Gap of a frustration-free condensate with 3 modes

N bosons with annihilators a, b, c have the Hamiltonian H/N, where H = B₁†B₁ + B₂†B₂ and
B₁ = a² − b²
B₂ = 2ac − c²
Bound the least nonzero level Δ as N → ∞.

All bounds are rounded outwards (lower ones down, upper ones up). The percentage width comes from the printed bounds.

H is a sum of positive terms hᵢⱼ, one for each pair of particles. On monomials in the creation operators it acts by differentiation, and is an integer matrix. Two particles: H = [[2,−2], [−2,2]] on a²,b²; H = [[4,−4], [−2,2]] on ac,c²; and H = 0 on any other pair. So a pair term has norm 6.

Upper bounds. A condensate φ on which every B vanishes has zero energy. Move one boson to an eigenvector of the weighted sum of ∇B∇Bᵀ/|φ|². That state is an eigenstate of H/N up to an error of order 1/√N, so each nonzero eigenvalue x is at least Δ. For example, by amplitudes a:b:c,
1:1:0 has [[2,−2,0], [−2,2,0], [0,0,2]], x(x − 2)(x − 4) = 0, so Δ ≤ 2.
1:1:2 has [[10,−2,−4], [−2,2,0], [−4,0,2]]/3, x(3x − 2)(x − 4) = 0, so Δ ≤ 2/3.

Lower bounds. H² sums products of pair terms that coincide (≥ 0), share one particle (T) or are disjoint (R ≥ 0). If T + tR ≥ κH for n particles and some fixed t, averaging over the n-subsets of N particles gives T + tR(n − 3)/(N − 3) ≥ κH(N − 2)/(n − 2). For large N the left side is at most H², so Δ ≥ κ/(n − 2). For n = 3, κ is the least generalized eigenvalue away from the zero mode. On the classes of connected states on which H acts, leaving out repeated spectra:
a³,ab²: H = [[6,−2], [−6,2]], T = [[24,−8], [−24,8]], κ = 4
a²c,ac²,b²c,c³: H = [[10,−4,−2,0], [−4,10,0,−12], [−2,0,2,0], [0,−4,0,6]], T = [[64,−56,−16,48], [−56,104,8,−120], [−16,8,0,0], [16,−40,0,48]], (κ − 4)(κ² − 8κ − 32) = 0, κ = 4 − 4√3
abc,bc²: H = [[4,−4], [−2,2]], T = [[0,0], [0,0]], κ = 0
That proves nothing.
For n = 4, t = 1, κ is the least generalized eigenvalue away from the zero mode. On the classes of connected states on which H acts:
a⁴,a²b²,b⁴: H = [[12,−2,0], [−12,4,−12], [0,−2,12]], T + R = [[120,−24,24], [−144,48,−144], [24,−24,120]], (κ − 8)(κ − 12) = 0, κ = 8
a³b,ab³: H = [[6,−6], [−6,6]], T + R = [[48,−48], [−48,48]], κ = 8
a³c,a²c²,ab²c,ac³,b²c²,c⁴: H = [[18,−4,−2,0,0,0], [−6,20,0,−12,−2,0], [−6,0,6,0,−4,0], [0,−8,0,18,0,−24], [0,−2,−2,0,4,0], [0,0,0,−6,0,12]], T + R = [[264,−128,−40,48,16,0], [−192,408,16,−384,−40,288], [−120,32,24,0,−16,0], [48,−256,0,456,16,−576], [24,−40,−8,24,8,0], [0,48,0,−144,0,216]], 5κ⁵ − 254κ⁴ + 3744κ³ − 13280κ² − 39168κ + 82944 = 0, κ = −2.729
a²bc,abc²,b³c,bc³: H = [[10,−4,−6,0], [−4,10,0,−12], [−2,0,6,0], [0,−4,0,6]], T + R = [[72,−56,−72,48], [−56,104,24,−120], [−24,8,24,0], [16,−40,0,48]], κ³ − 16κ² + 48κ + 64 = 0, κ = −0.9879
That proves nothing.

Lower bounds on Δ as n grows. Knabe's version uses only the n-particle gap ε and the pair term's norm, and the other columns are κ/(n − 2):
n | largest matrix | gap ε of H ≥ | Knabe (ε − 6)/(n − 2) | t = 0 | t = 1 | t = 100 | seconds
3 | 4 | 1.71 | none | fails (≈ −2.9) | fails (≈ −2.9) | fails (≈ −2.9) | 0.01
4 | 6 | 1.875 | none | fails (≈ −1.7) | fails (≈ −1.4) | fails (≈ −0.60) | 0.01
5 | 9 | 2.138 | none | fails (≈ −1.2) | fails (≈ −0.80) | fails (≈ −0.036) | 0.01
7 | 16 | 2.83 | none | fails (≈ −0.73) | fails (≈ −0.32) | 0.430 | 0.02
10 | 30 | 4.206 | none | fails (≈ −0.42) | fails (≈ −0.020) | 0.600 | 0.02
15 | 64 | 7.29 | 0.0992 | fails (≈ −0.22) | 0.226 | 0.652 | 0.05
25 | 169 | 14.57 | 0.372 | fails (≈ −0.066) | 0.443 | 0.6624 | 0.2

So 0.6624 ≤ Δ ≤ 2/3, a width of 0.64% of the upper bound. A worst state (uncertified) at n = 25, t = 100 has mean composition 16:19:65%, against 17:17:67% (100% in all before rounding) for the best condensate above.